Proving the ground-state spin of a seven-site cluster with 11 bonds as the repulsion varies

The seven sites have one orbital each, and the 11 bonds are 1–2–…–7, 1–7, 2–6, 2–7, 3–7 and 4–6. The Hamiltonian is H = −t Σ hᵢⱼ + U Σ nᵢ↑nᵢ↓ + V Σ (nᵢ − 1)(nⱼ − 1), where hᵢⱼ = Σσ (c†ᵢσ cⱼσ + h.c.) hops along a bond. Here t = 1 and V = 2 on the bonds, so energies are in units of t.

E(S) is the finite model's lowest energy with six electrons and total spin S. Which spin is lowest at each point of 4 ≤ U ≤ 12?

Lower bounds are rounded down, intervals where the spin is proved are rounded inwards, and those that contain a crossing outwards. Percentages come from the printed intervals.

The one-electron levels are −3.339, −1.514, −0.267, 0.510, 1, 1.211 and 2.400, so six free electrons close a shell below a gap of 0.777. Values on a grid prove nothing in between, but each E is a minimum of functions linear in U, and so is concave. It therefore lies above the chord through any two lower bounds, between their points, and below the straight line ⟨H(U)⟩ of any one trial state, whose slope is that state's number of doubly occupied sites. The lower bounds below come from verified Cholesky factorizations (the numbers of multiplets are 490 for S = 0 and 588 for S = 1; 1.1 s in all), and the lines from the lowest state at each point, rounded upwards.

U | E(0) ≥ | line above E(0) | E(1) ≥ | line above E(1) | other spins ≥
4 | −8.3085 | −13.365 + 1.2642U | −7.8061 | −11.2245 + 0.8547U | −5.6916
5.2 | −7.0660 | −11.3719 + 0.8281U | −6.9266 | −10.18 + 0.6257U | −5.1363
6 | −6.4908 | −10.2243 + 0.6223U | −6.4726 | −9.5547 + 0.5137U | −4.9026
6.2 | −6.3705 | −9.9791 + 0.5821U | −6.3723 | −9.4076 + 0.4896U | −4.8500
6.4 | −6.2578 | −9.75 + 0.5457U | −6.2767 | −9.2644 + 0.4669U | −4.7996
7 | −5.9587 | −9.1476 + 0.4556U | −6.0154 | −8.8576 + 0.4061U | −4.6600
8 | −5.5598 | −8.3551 + 0.3495U | −5.6516 | −8.2544 + 0.3254U | −4.4613
10 | −4.9999 | −7.2393 + 0.224U | −5.1179 | −7.2975 + 0.218U | −4.1590
12 | −4.6276 | −6.4821 + 0.1546U | −4.7512 | −6.5976 + 0.1539U | −3.9433

The lines above E(1) from U = 10 and 12 meet at U ≈ 10.91888, at a height of −4.9172. The nearest rival chord, under E(0), is at −4.8289 there and clears both ends too, so S = 1 on that whole interval. Between U = 6 and 6.2, the chord under E(1) minus the line −10.2243 + 0.6223U above E(0) goes from 0.0179 to −0.00626, which gives S = 0 from 6 up to 6.148. Between U = 6.2 and 6, the chord under E(0) minus the line −9.4076 + 0.4896U above E(1) goes from 0.00158 to −0.0208, which gives S = 1 from 6.2 down to 6.186. The points were chosen one at a time, each near the middle of a long stretch that was still open. Using every interval's chords and the lines from its two ends, they decide this much:

point added | proved | share of the range left open
4 and 12 | S = 0 on (4, 4.56); S = 1 on (11.6, 12) | 88%
8 | S = 0 on (4, 4.69); S = 1 on (7.75, 8.98) and (10.45, 12) | 57%
6 | S = 0 on (4, 4.84) and (5.6, 6.08); S = 1 on (7.35, 8.98) and (10.45, 12) | 44%
10 | S = 0 on (4, 4.84) and (5.6, 6.08); S = 1 on (7.35, 12) | 25%
7 | S = 0 on (4, 4.84) and (5.6, 6.1); S = 1 on (6.56, 12) | 15%
5.2 | S = 0 on (4, 6.1); S = 1 on (6.56, 12) | 5.8%
6.4 | S = 0 on (4, 6.13); S = 1 on (6.25, 12) | 1.5%
6.2 | S = 0 on (4, 6.172); S = 1 on (6.186, 12) | 0.18%

The singlet and the triplet cross somewhere in 6.172 ≤ U ≤ 6.186. At U = 6.2 their lines' slopes are 0.5821 and 0.4896, so raising U favours the triplet.